A vacancy with 6 nuclei, in a field

An electron spin 1/2 has H = 500 Sᶻ + Σ A S·I (model values, MHz) with 3 × ¹¹B (I = 3/2, A = 8) and 3 × ¹¹B (I = 3/2, A = −20). Bound the lowest energy E at M = Sᶻ + Σ Iᶻ = −11/2, 1/2 and 9/2.

Bounds are rounded outwards (lower ones down, upper ones up), and the pieces' minima and the coefficients in Hψ/ψ are rounded down. Gains and percentages come from the printed bounds.

A star of bonds has no sign problem, so by Perron–Frobenius each group's total spin K is maximal in the lowest state, K = (9/2, 9/2). Give each a piece A S·K + βSᶻ − μm, with m = Sᶻ + Kᶻ. These sum to H − μM if Σβ = 500 + μ, and then E ≥ μM + the sum of their minima. Their lower Breit–Rabi levels are −A/4 − μm − ½√(A²(K+½)² + 2Aβm + β²), or AK/2 ± β/2 − μm in the stretched states m = ±(K+½). With μ = 0, β = (500, 0) gives E ≥ −268.271 − 45.000 = −313.271 at every M.

Barta's bound is E ≥ min Hψ/ψ for any ψ > 0, with the off-diagonal elements made negative. View a group as 2K qubits with n up, and take ψ = Π zⁿ. To the diagonal energy, flip-flops add −Σ|A|z(2K − n)/2 with the electron up, and −Σ|A|n/(2z) with it down.

M = −11/2. The basis state Sᶻ = −1/2, Kᶻ = (−1/2, −9/2) gives E ≤ −(500 − 8×1/2 + 20×9/2)/2 = −293. With μ = −4.08 the minima are:
  A = 8, β = 526, at m = −1: −2 − 4.08 − ½√(40² − 8416 + 526²) ≥ −265.821
  A = −20, β = −30.08, at m = −5 (stretched): −45 + 15.04 − 20.4 ≥ −50.360
So E ≥ −265.821 − 50.360 + 22.44 = −293.741. With z = (13.87, 0.6998), Hψ/ψ is at least:
  electron up, Σn = 3: −285.302 + 59.48n₁ − 3.002n₂, least at (0, 3): −294.308
  electron down, Σn = 4: −277 − 4.289n₁ − 4.29n₂, least at (0, 4): −294.16
So E ≥ −294.308 by Barta. Diagonalizing 9 states certifies [−293.74012, −293.74011], with ⟨Kᶻ⟩ ≈ (−0.51, −4.49).

M = 1/2. The basis state Sᶻ = −1/2, Kᶻ = (9/2, −7/2) gives E ≤ −(500 + 8×9/2 + 20×7/2)/2 = −303. With μ = 8 the minima are:
  A = 8, β = 146, at m = 4: −2 − 32 − ½√(40² + 9344 + 146²) ≥ −123.806
  A = −20, β = 362, at m = −4: 5 + 32 − ½√(100² + 57920 + 362²) ≥ −186.027
So E ≥ −123.806 − 186.027 + 4 = −305.833. With z = (13.7, 6.89), Hψ/ψ is at least:
  electron up, Σn = 9: −836.3 + 58.8n₁ + 58.9n₂, least at (9, 0): −307.1
  electron down, Σn = 10: −277 − 4.292n₁ + 8.548n₂, least at (9, 1): −307.08
So E ≥ −307.1 by Barta. Diagonalizing 19 states certifies [−304.74559, −304.74558], with ⟨Kᶻ⟩ ≈ (4.50, −3.50).

M = 9/2. The basis state Sᶻ = −1/2, Kᶻ = (9/2, 1/2) gives E ≤ −(500 + 8×9/2 − 20×1/2)/2 = −263. With μ = 10 the minima are:
  A = 8, β = 72, at m = 4: −2 − 40 − ½√(40² + 4608 + 72²) ≥ −95.367
  A = −20, β = 438, at m = 1: 5 − 10 − ½√(100² − 17520 + 438²) ≥ −219.665
So E ≥ −95.367 − 219.665 + 45 = −270.032. With z = (23.6, 10.8), Hψ/ψ is at least:
  electron up, Σn = 13: −1544.6 + 98.4n₁ + 98n₂, least at (4, 9): −269
  electron down, Σn = 14: −277 − 4.17n₁ + 9.074n₂, least at (9, 5): −269.16
So E ≥ −269.16 by Barta. Diagonalizing 11 states certifies [−267.9843, −267.9842], with ⟨Kᶻ⟩ ≈ (4.49, 0.50).

Each bound's distance from the upper end of E's enclosure, relative to that end's gain below the basis state. The last two bounds optimize a log ψ that is quadratic in the n's:
M | gain | pieces | Barta | quadratic, lower | quadratic, upper
−11/2 | 0.74011 | 0.12% | 77% | −293.74012 (<0.01%) | −293.74011 (<0.01%)
1/2 | 1.74558 | 62% | 135% | −305.24 (28%) | −304.74543 (<0.01%)
9/2 | 4.9842 | 41% | 24% | −268.17 (3.7%) | −267.9841 (<0.01%)